Is the CCSD density matrix that of any state? NPN⁻ with P–N1 at 1.8 Å, (8e, 8o)

The model geometry is linear, with these bond lengths in Å: each P–N 1.52. From there P–N1 is set to 1.8 Å, the pieces moving rigidly. H is the Coulomb Hamiltonian of 8 electrons in the 8 natural orbitals of a ¹A₁ CASSCF/cc-pVDZ solution, with 11 inner orbitals (7 a₁, 2 b₁, 2 b₂) kept full. This finite model is defined by its integrals in double precision, and its lower bounds say nothing about the continuum.

Orbitals (C2v labels; main atomic weights):
1 (a₁): σ(P–N2); P 3s 46%, N2 2p 37%
2 (a₁): σ(P–N); N1 2p 40%, N2 2p 26%, P 3p 22%
3 (b₁), 4 (b₂): mixed π; N1 2p 69%, N2 2p 22%
5 (b₁), 6 (b₂): π*(P–N); P 3p 42%, N1 2p 27%
7 (a₁): σ*(P–N); N1 2p 46%, P 3s 28%
8 (a₁): σ*(P–N); P 3p 38%, N2 2p 15%, non-valence 26%

The determinant Φ with occupations |22220000⟩ lies at −449.4297 hartree. E is H's lowest singlet eigenvalue, in millihartree (mEh) from there, and −E will be called the correlation energy. Which positivity conditions do the CCSD moments break, and does that take the CCSD energy below E?

Energy bounds are rounded outwards (lower ones down, upper ones up), and the Hartree–Fock, MP2, CCSD and CCSD(T) energies towards E. The bounds' gaps, and the percentages that follow, come from the printed numbers.

⟨H⟩ is linear in the one- and two-electron density matrices (the moments), so its minimum under conditions that every state obeys is a lower bound, here certified in interval arithmetic. The minimizing moments are called the optimum. With annihilators a, occupations n = a†a and their total N, ⟨B†B⟩ ≥ 0 for any linear combination B of monomials aa (D), a†a† (Q) or a†a (G). For aaa (T1) or a†aa (T2), the three-electron terms cancel in ⟨B†B + BB†⟩ ≥ 0. The moments are spin-invariant, and obey the sum rules ⟨X(N − 8)⟩ = ⟨XS_z⟩ = 0 for X = 1 or a†a.

Full CI (492 ¹A₁ functions) gives a state Ψ with the leading weights |22220000⟩ 0.868, |22111100⟩ 0.022, |21121010⟩ 0.019, |21210110⟩ 0.019, |22022000⟩ 0.017, |22200200⟩ 0.017. Ψ proves E ≤ −172.202 and is numerically exact, so a lower bound's gap to that is its own slack. MP2, CCSD (iterated from the CISD amplitudes) and CCSD(T) are floating-point values for the same H, on the restricted Hartree–Fock solution that Φ relaxes to. Its HOMO–LUMO gap is 0.52 hartree. In mEh from Φ, it lies at −7.693, MP2 at −177.776, CCSD at −164.649 and CCSD(T) at −169.539.

The CCSD moments are symmetrized matrix elements between its left (Λ) and right states. They obey the sum rules and give its energy, but since the two states differ, squares need not be positive. Like the optima, they are uncertified. In this selection, n with no arrow counts both spins, and S is an orbital's spin.
rounded mean of | Ψ | CCSD | DQG+T1+T2 | DQG
n₁ | 1.985 | 1.987 | 1.985 | 1.978
n₂ | 1.915 | 1.928 | 1.913 | 1.903
n₃, n₄ | 1.905 | 1.920 | 1.902 | 1.890
n₅, n₆ | 0.095 | 0.080 | 0.098 | 0.107
n₇ | 0.089 | 0.076 | 0.092 | 0.111
n₈ | 0.010 | 0.009 | 0.010 | 0.014
a†₅↑a†₅↓a₃↓a₃↑ | −0.138 | −0.131 | −0.140 | −0.149
a†₇↑a†₇↓a₂↓a₂↑ | −0.115 | −0.108 | −0.117 | −0.116
a†₇↑a†₇↓a₁↓a₁↑ | −0.041 | −0.038 | −0.042 | −0.040
S₃·S₅ | −0.029 | −0.027 | −0.028 | −0.029
S₂·S₇ | −0.027 | −0.024 | −0.026 | −0.031

An eigenvalue is the least value of a condition's mean square over B with coefficients of norm 1. For the CCSD moments:
condition | eigenvalue | its operator B
D | −0.00081 | 0.70 a₅↓a₅↑ − 0.70 a₆↓a₆↑ + …
Q | −0.00081 | 0.70 a†₃↑a†₃↓ − 0.70 a†₄↑a†₄↓ + …
G | −0.00078 | 0.70 a†₃↑a₅↓ − 0.70 a†₄↑a₆↓ + …
T1 | −0.00050 | 0.90 a₈↑a₂↓a₂↑ + 0.25 a₈↑a₂↓a₁↑ − 0.18 a₈↑a₂↑a₁↓ − 0.17 a₈↑a₁↓a₁↑ + 0.14 a₇↑a₂↑a₁↓ + …
T2 | −0.0011 | 0.52 n₅↑a₃↑ + 0.28 a†₆↑a₅↑a₄↑ + 0.28 n₅↓a₃↑ + 0.24 a†₅↓a₅↑a₃↓ + 0.22 n₆↑a₃↑ + …

CCSD violates D, for example on orbitals 3, 4 [mixed π] and 5, 6 [π*(P–N)]. Take B₁ = a₄↑a₃↑ and B₂ = a₆↑a₅↑.
rounded mean of | Ψ | CCSD
B₁†B₁ = n₃↑n₄↑ | 0.9128 | 0.9224
B₂†B₂ = n₅↑n₆↑ | 0.0076 | 0.0027
B₁†B₂ = a†₃↑a†₄↑a₆↑a₅↑ | −0.0597 | −0.0546
In the last column the cross term's size exceeds the Cauchy–Schwarz limit √(0.9224×0.0027) = 0.0499. For B = B₁ + 14B₂, ⟨B†B⟩ = 0.9224 + 196×0.0027 − 28×0.0546 = −0.0772, against 0.7308 in Ψ.

CCSD violates Q, for example on orbitals 3, 4 [mixed π] and 5, 6 [π*(P–N)]. Take B₁ = a†₅↑a†₆↑ and B₂ = a†₃↑a†₄↑.
rounded mean of | Ψ | CCSD
B₁†B₁ = (1−n₅↑)(1−n₆↑) = 1 − n₅↑ − n₆↑ + n₅↑n₆↑ | 0.9126 | 0.9223
B₂†B₂ = (1−n₃↑)(1−n₄↑) = 1 − n₃↑ − n₄↑ + n₃↑n₄↑ | 0.0076 | 0.0027
B₁†B₂ = a₆↑a₅↑a†₃↑a†₄↑ = a†₃↑a†₄↑a₆↑a₅↑ | −0.0597 | −0.0546
In the last column the cross term's size exceeds the Cauchy–Schwarz limit √(0.9223×0.0027) = 0.0499. For B = B₁ + 14B₂, ⟨B†B⟩ = 0.9223 + 196×0.0027 − 28×0.0546 = −0.0773, against 0.7306 in Ψ.

CCSD violates G, for example on orbitals 3, 4 [mixed π] and 5, 6 [π*(P–N)]. Take B₁ = a†₅↑a₄↓ and B₂ = a†₃↑a₆↓.
rounded mean of | Ψ | CCSD
B₁†B₁ = n₄↓(1−n₅↑) = n₄↓ − n₄↓n₅↑ | 0.9175 | 0.9270
B₂†B₂ = (1−n₃↑)n₆↓ = n₆↓ − n₃↑n₆↓ | 0.0124 | 0.0074
B₁†B₂ = a†₄↓a₅↑a†₃↑a₆↓ = −a†₃↑a†₄↓a₆↓a₅↑ | 0.0912 | 0.0851
In the last column the cross term's size exceeds the Cauchy–Schwarz limit √(0.9270×0.0074) = 0.0828. For B = B₁ − 10B₂, ⟨B†B⟩ = 0.9270 + 100×0.0074 − 20×0.0851 = −0.0350, against 0.3335 in Ψ.

CCSD violates T1, for example on orbitals 1 [σ(P–N2)], 2 [σ(P–N)] and 7, 8 [σ*(P–N)]. Take B₁ = a₈↑a₇↓a₇↑, B₂ = a₈↑a₂↓a₂↑, B₃ = a₈↑a₁↓a₁↑ and B₄ = a₈↑a₂↑a₁↓ (braces are anticommutators).
rounded mean of | Ψ | CCSD
{B₁†, B₁} = n₇↑n₇↓n₈↑ + (1−n₇↑)(1−n₇↓)(1−n₈↑) = 1 − n₇↑ − n₇↓ − n₈↑ + n₇↑n₇↓ + n₇↑n₈↑ + n₇↓n₈↑ | 0.92844 | 0.93695
{B₂†, B₂} = n₂↑n₂↓n₈↑ + (1−n₂↑)(1−n₂↓)(1−n₈↑) | 0.01760 | 0.01357
{B₃†, B₃} = n₁↑n₁↓n₈↑ + (1−n₁↑)(1−n₁↓)(1−n₈↑) | 0.00424 | 0.00354
{B₄†, B₄} = n₁↓n₂↑n₈↑ + (1−n₁↓)(1−n₂↑)(1−n₈↑) | 0.00162 | 0.00142
{B₁†, B₂} = [n₈↑ + (1−n₈↑)]a†₇↑a†₇↓a₂↓a₂↑ = a†₇↑a†₇↓a₂↓a₂↑ | −0.11544 | −0.10755
{B₁†, B₃} = [n₈↑ + (1−n₈↑)]a†₇↑a†₇↓a₁↓a₁↑ = a†₇↑a†₇↓a₁↓a₁↑ | −0.04143 | −0.03809
{B₁†, B₄} = [n₈↑ + (1−n₈↑)]a†₇↑a†₇↓a₂↑a₁↓ = a†₇↑a†₇↓a₂↑a₁↓ | 0.00363 | 0.00090
{B₂†, B₃} = [n₈↑ + (1−n₈↑)]a†₂↑a†₂↓a₁↓a₁↑ = a†₂↑a†₂↓a₁↓a₁↑ | 0.00648 | 0.00567
{B₂†, B₄} = −[n₂↑n₈↑ − (1−n₂↑)(1−n₈↑)]a†₂↓a₁↓ = (1 − n₂↑ − n₈↑)a†₂↓a₁↓ | 0.00064 | 0.00097
{B₃†, B₄} = −[n₁↓n₈↑ − (1−n₁↓)(1−n₈↑)]a†₁↑a₂↑ = (1 − n₁↓ − n₈↑)a†₁↑a₂↑ | 0.00009 | 0.00033
For B = B₁ + 10B₂ − 5B₃ − 6B₄, the last column gives ⟨B†B + BB†⟩ = 0.93695 + 100×0.01357 + 25×0.00354 + 36×0.00142 − 20×0.10755 + 10×0.03809 − 12×0.00090 − 100×0.00567 − 120×0.00097 + 60×0.00033 = −0.01093, against 0.19530 in Ψ.

The lower bounds L are:
conditions | L | gap over −E | seconds
DQ | −1477.173 | 758% | 0.06
DQG | −187.377 | 8.8% | 0.1
DQG+T1 | −181.424 | 5.4% | 0.3
DQG+T1+T2 | −173.857 | 0.96% | 1.4
Each comes with an identity ⟨H⟩ − L = a sum of squares, which holds for any moments that obey the sum rules. Split by condition, the certificates found give, in mEh:
certificate | moments | D | Q | G | T1 | T2 | rounding | ⟨H⟩ − L
DQ | Ψ | 549.328 | 755.643 | – | – | – | 0.000 | 1304.971
DQ | CCSD | 539.961 | 772.563 | – | – | – | 0.000 | 1312.524
DQG | Ψ | 1.255 | 2.034 | 11.885 | – | – | 0.001 | 15.175
DQG | CCSD | 1.150 | 1.894 | 19.684 | – | – | 0.000 | 22.728
DQG+T1 | Ψ | 0.835 | 0.860 | 4.364 | 3.162 | – | 0.001 | 9.222
DQG+T1 | CCSD | 0.354 | 0.233 | 13.516 | 2.673 | – | −0.001 | 16.775
DQG+T1+T2 | Ψ | 0.000 | 0.007 | 0.672 | 0.002 | 0.972 | 0.002 | 1.655
DQG+T1+T2 | CCSD | 0.000 | 0.007 | 4.378 | 0.005 | 4.819 | −0.001 | 9.208

CCSD is at least 7.553 mEh above E (about 4.4% of −E), although no state has its moments. CCSD(T) is at least 2.663 mEh above E (about 1.5% of −E). Only DQG+T1+T2 shows that MP2 is below E, and puts it at least 3.919 mEh below (about 2.3% of −E).